Entropy of the lattice gas with at most two particles to a bond on the square lattice

The infinite square lattice has a site at each integer (x,y). Bonds join sites that differ by (1,0) or (0,1). Each site holds n = 0 to 2 particles, and cᵢⱼ is 1 if nᵢ + nⱼ > 2 and otherwise 0. The Boltzmann weight has a factor (1 − cᵢⱼ) for each bond. Bound κ = lim Z^(1/N), where Z sums these weights on a rectangle of N sites with free boundaries. The entropy per site is ln κ.

Bounds are rounded outwards (lower ones down, upper ones up). Gaps and percentages come from the printed numbers.

Let λₙ and μₙ be the growth factors of Z per row on an open strip and on a cylinder, with rows of n sites. Building Z column by column instead uses a matrix S that is symmetric, because the weights are mirror symmetric. Rayleigh's principle for S, with half of a strip as trial vector, gives κ^(n−m) ≥ λₙ/λₘ for odd m < n, and tr Sⁿ gives κⁿ ≤ μₙ for even n (Calkin–Wilf).

Each growth factor is the top eigenvalue of a transfer matrix T. Rows equivalent under spatial symmetry form one class. Entry (i, j) sums the weights of all rows of class j that can follow one of class i. Rows that are forbidden, or that nothing can follow, are left out.

Strip of 1, on 0, 1, 2: T = [1 1 1; 1 1 0; 1 0 0] has the characteristic factor x³ − 2x² − x + 1, so λ₁ ≈ 2.2470.
Strip of 2, on 00, 01, 02, 11: T = [1 2 2 1; 1 2 1 1; 1 1 1 0; 1 2 0 1] has the characteristic factor x³ − 5x² + x + 4, so λ₂ ≈ 4.5926. Closing it changes nothing, so μ₂ = λ₂.
Strip of 3, on 000, 001, 002, 010, 011, 020, 101, 102, 111, 202: T = [1 2 2 1 2 1 1 2 1 1; 1 2 1 1 2 1 1 1 1 0; 1 1 1 1 1 1 0 0 0 0; 1 2 2 1 2 0 1 2 1 1; 1 2 1 1 2 0 1 1 1 0; 1 2 2 0 0 0 1 2 0 1; 1 2 0 1 2 1 1 0 1 0; 1 1 0 1 1 1 0 0 0 0; 1 2 0 1 2 0 1 0 1 0; 1 0 0 1 0 1 0 0 0 0] maps (57, 50, 28, 53, 46, 34, 44, 25, 41, 15) to (542, 474, 268, 508, 440, 322, 421, 240, 387, 144), so 387/41 ≤ λ₃ ≤ 144/15. Numerically, λ₃ ≈ 9.5305.
Cylinder of 3, on 000, 001, 002, 011, 111: T = [1 3 3 3 1; 1 3 2 3 1; 1 2 2 1 0; 1 3 1 3 1; 1 3 0 3 1] has the characteristic factor x² − 8x − 8, so μ₃ = 4 + 2√6 ≈ 8.8990.
Strip of 4, on 0000, 0001, 0002, 0010, 0011, 0020, 0101, 0102, 0110, 0111, 0201, 0202, 1001, 1002, 1011, 1102, 1111, 2002: T = [1 2 2 2 2 2 2 2 1 2 2 2 1 2 2 2 1 1; 1 2 1 2 2 2 2 1 1 2 2 1 1 1 2 1 1 0; 1 1 1 2 1 2 1 1 1 1 1 1 0 0 0 0 0 0; 1 2 2 2 2 1 2 2 1 2 1 1 1 2 2 2 1 1; 1 2 1 2 2 1 2 1 1 2 1 0 1 1 2 1 1 0; 1 2 2 1 1 1 1 1 0 0 1 1 1 2 1 1 0 1; 1 2 1 2 2 1 2 1 1 2 1 1 1 1 2 1 1 0; 1 1 1 2 1 1 1 1 1 1 1 1 0 0 0 0 0 0; 1 2 2 2 2 0 2 2 1 2 0 0 1 2 2 2 1 1; 1 2 1 2 2 0 2 1 1 2 0 0 1 1 2 1 1 0; 1 2 1 1 1 1 1 1 0 0 1 1 1 1 1 1 0 0; 1 1 1 1 0 1 1 1 0 0 1 1 0 0 0 0 0 0; 1 2 0 2 2 2 2 0 1 2 2 0 1 0 2 0 1 0; 1 1 0 2 1 2 1 0 1 1 1 0 0 0 0 0 0 0; 1 2 0 2 2 1 2 0 1 2 1 0 1 0 2 0 1 0; 1 1 0 2 1 1 1 0 1 1 1 0 0 0 0 0 0 0; 1 2 0 2 2 0 2 0 1 2 0 0 1 0 2 0 1 0; 1 0 0 2 0 2 0 0 1 0 0 0 0 0 0 0 0 0] maps (53, 47, 27, 49, 43, 30, 44, 25, 46, 40, 27, 16, 41, 23, 38, 22, 35, 13) to (1050, 924, 526, 977, 851, 595, 867, 496, 904, 794, 532, 318, 811, 458, 754, 428, 697, 257), so 428/22 ≤ λ₄ ≤ 977/49. Numerically, λ₄ ≈ 19.777.
Cylinder of 4, on 0000, 0001, 0002, 0011, 0101, 0102, 0111, 0202, 1111: T = [1 4 4 4 2 4 4 2 1; 1 4 3 4 2 3 4 1 1; 1 3 3 2 1 2 1 1 0; 1 4 2 4 2 2 4 0 1; 1 4 2 4 2 2 4 1 1; 1 3 2 2 1 2 1 1 0; 1 4 1 4 2 1 4 0 1; 1 2 2 0 1 2 0 1 0; 1 4 0 4 2 0 4 0 1] maps (39, 36, 21, 33, 34, 20, 31, 13, 29) to (726, 672, 394, 618, 631, 373, 577, 240, 536), so 240/13 ≤ μ₄ ≤ 394/21. Numerically, μ₄ ≈ 18.651.

Each eigenvalue lies between a Rayleigh quotient and the largest ratio (Tv)ᵢ/vᵢ of a positive vector (Collatz–Wielandt), and what follows uses those enclosures unrounded, or the exact values. The table takes the best m, and gives the least gap so far in ln κ over the entropy, Δ ≈ 0.730 per site.
n | m | κ ≥ | κ ≤ | gap/Δ | time
2 | 1 | 2.0439 | 2.1431 | 6.5% | <0.01 s
3 | 1 | 2.0594 | – | 5.5% | <0.01 s
4 | 3 | 2.0751 | 2.0782 | 0.20% | <0.01 s
5 | 3 | 2.0755 | – | 0.18% | <0.01 s
6 | 5 | 2.07605 | 2.07621 | 0.011% | <0.01 s
7 | 5 | 2.07607 | – | 0.0092% | <0.01 s
8 | 7 | 2.0761035 | 2.0761128 | 0.00061% | 0.05 s
9 | 7 | 2.0761046 | – | 0.00054% | 0.04 s
10 | 9 | 2.07610618 | 2.07610682 | 4.2×10⁻⁵% | 0.8 s
11 | 9 | 2.07610624 | – | 3.8×10⁻⁵% | 0.7 s
12 | 11 | 2.076106341 | 2.076106389 | 3.2×10⁻⁶% | 8 s

Parity matters here: μ₃^(1/3) = 2.0723 is below κ. In ln κ, the row n = 4 lies 0.066% of Δ below the best lower bound and 0.14% above the best upper one, whereas the naive λ₄^(1/4) = 2.109 lies 2.2% above the upper.

Altogether 0.730494187 ≤ ln κ ≤ 0.730494212. Averaging each interaction independently, like Pauling, gives κ ≈ 3 × (2/3)² = 1.3333, whose logarithm lies 61% of Δ below the lower bound.